A local energy with a node for a three-term power-law potential in four dimensions

(a) A particle in four dimensions has H = −∇² + V with V = 4r² + r/2 + 2/r (ħ²/2m = 1). E₀ < E₁ < … are its levels among radial states. Bound the excited level E₁.
(b) As in (a), with V = 4r² + r/2 + 4/r.

Bounds are rounded outwards (lower ones down, upper ones up). Gaps and percentages come from the rounded numbers as printed.

(a) Here ∇²ψ = ψ″ + 3ψ′/r, with weight r³.

Let ξ = P exp(−∫W dr) have one node. States that vanish at ξ's node form a subspace of codimension one, on which Barta's argument works on each side, so E₁ ≥ inf U with U = Hξ/ξ = V + div W − W² + (2WP′ − ∇²P)/P and div W = W′ + 3W/r. W is chosen to cancel the pole, and primes mean d/dr.

Take P = r − 9/10 and W = 50r/27. Then
  2WP′ − ∇²P = 100r/27 − 3/r = (100/27 + 10/(3r))(r − 9/10)
  V + div W − W² = 416r²/729 + r/2 + 200/27 + 2/r
  U = 416r²/729 + r/2 + 100/9 + 16/(3r)
  r(U − 50/3) = 416r³/729 + r²/2 − 50r/9 + 16/3 = (r − 3/2)²(416r/729 + 488/243) + (11/54)(r − 2)² ≥ 0
so E₁ ≥ 50/3 > 16.66.

Take P = r − 1 and W = 2r − 1/2. Then
  2WP′ − ∇²P = 4r − 1 − 3/r = (4 + 3/r)(r − 1)
  V + div W − W² = 5r/2 + 31/4 + 1/(2r)
  U = 5r/2 + 47/4 + 7/(2r)
  r(U − 141/8) = 5r²/2 − 47r/8 + 7/2 = (5/2)(r − 47/40)² + 31/640 ≥ 0
so E₁ ≥ 141/8 > 17.62.

Upper bound. The eigenvalues of H on any two-dimensional subspace, its Ritz values, lie above E₀ and E₁ in turn. Take φ = r² e^(−4r) and the orthogonal χ = (r − 1)φ. Matrix elements are taken as (g, Hh) = ∫(g′h′ + Vgh). Averaging over the normalized φ², ⟨rⁿ⁺¹⟩/⟨rⁿ⟩ = (n + 8)/8, so ⟨1/r²⟩ = 32/21, ⟨1/r⟩ = 8/7, ⟨r⟩ = 1, ⟨r²⟩ = 9/8, ⟨r³⟩ = 45/32 and ⟨r⁴⟩ = 495/256. Then
  (φ, Hφ) = ⟨4r² + r/2 + 16 − 14/r + 4/r²⟩ = 9/2 + 1/2 + 16 − 16 + 128/21 = 233/21
  (φ, Hχ) = ⟨4r³ − 7r²/2 + 31r/2 − 34 + 20/r − 4/r²⟩ = 45/8 − 63/16 + 31/2 − 34 + 160/7 − 128/21 = −17/336
  (χ, Hχ) = ⟨4r⁴ − 15r³/2 + 19r² − 107r/2 + 61 − 26/r + 4/r²⟩ = 495/64 − 675/64 + 171/8 − 107/2 + 61 − 208/7 + 128/21 = 821/336
  ‖χ‖² = ⟨r² − 2r + 1⟩ = 9/8 − 2 + 1 = 1/8
The Ritz values solve (E − 233/21)(E − 821/42) = 289/14112, so E₀ ≤ 429/28 − √((355/84)² + 289/14112) < 11.10 and E₁ ≤ 429/28 + √((355/84)² + 289/14112) < 19.56.

So 17.62 ≤ E₁ ≤ 19.56, a gap of 25% of the spacing E₁ − E₀ (7.90). Numerically (uncertified) E₁ ≈ 18.795. On the same scale the lower bounds 16.66 and 17.62 miss it by 27% and 15%, and the upper by 9.7%.

(b) Take P = r − 1 and W = 3r/2. Then
  2WP′ − ∇²P = 3r − 3/r = (3 + 3/r)(r − 1)
  V + div W − W² = 7r²/4 + r/2 + 6 + 4/r
  U = 7r²/4 + r/2 + 9 + 7/r
  r(U − 71/4) = 7r³/4 + r²/2 − 35r/4 + 7 = (7/4)r(r − 1)² + 4(r − 21/16)² + 7/64 ≥ 0
so E₁ ≥ 71/4 = 17.75.

Take P = r − 1 and W = 2r − 1/2. Then
  2WP′ − ∇²P = 4r − 1 − 3/r = (4 + 3/r)(r − 1)
  V + div W − W² = 5r/2 + 31/4 + 5/(2r)
  U = 5r/2 + 47/4 + 11/(2r)
  r(U − 153/8) = 5r²/2 − 59r/8 + 11/2 = (5/2)(r − 59/40)² + 39/640 ≥ 0
so E₁ ≥ 153/8 > 19.12.

Upper bound. Take φ = r³ e^(−9r/2) and the orthogonal χ = (r − 10/9)φ. Averaging over the normalized φ², ⟨rⁿ⁺¹⟩/⟨rⁿ⟩ = (n + 10)/9, so ⟨1/r²⟩ = 9/8, ⟨1/r⟩ = 1, ⟨r⟩ = 10/9, ⟨r²⟩ = 110/81, ⟨r³⟩ = 440/243 and ⟨r⁴⟩ = 5720/2187. Then
  (φ, Hφ) = ⟨4r² + r/2 + 81/4 − 23/r + 9/r²⟩ = 440/81 + 5/9 + 81/4 − 23 + 81/8 = 8659/648
  (φ, Hχ) = ⟨4r³ − 71r²/18 + 709r/36 − 50 + 338/(9r) − 10/r²⟩ = 1760/243 − 3905/729 + 3545/162 − 50 + 338/9 − 45/4 = 217/2916
  (χ, Hχ) = ⟨4r⁴ − 151r³/18 + 7801r²/324 − 6187r/81 + 919/9 − 4460/(81r) + 100/(9r²)⟩ = 22880/2187 − 33220/2187 + 429055/13122 − 61870/729 + 919/9 − 4460/81 + 25/2 = 17381/6561
  ‖χ‖² = ⟨r² − 20r/9 + 100/81⟩ = 110/81 − 200/81 + 100/81 = 10/81
The Ritz values solve (E − 8659/648)(E − 17381/810) = 47089/1049760, so E₀ ≤ 112819/6480 − √((8743/2160)² + 47089/1049760) < 13.36 and E₁ ≤ 112819/6480 + √((8743/2160)² + 47089/1049760) < 21.47.

So 19.12 ≤ E₁ ≤ 21.47, a gap of 30% of the spacing E₁ − E₀ (7.72). Numerically (uncertified) E₁ ≈ 20.827. On the same scale the lower bounds 17.75 and 19.12 miss it by 40% and 22%, and the upper by 8.3%.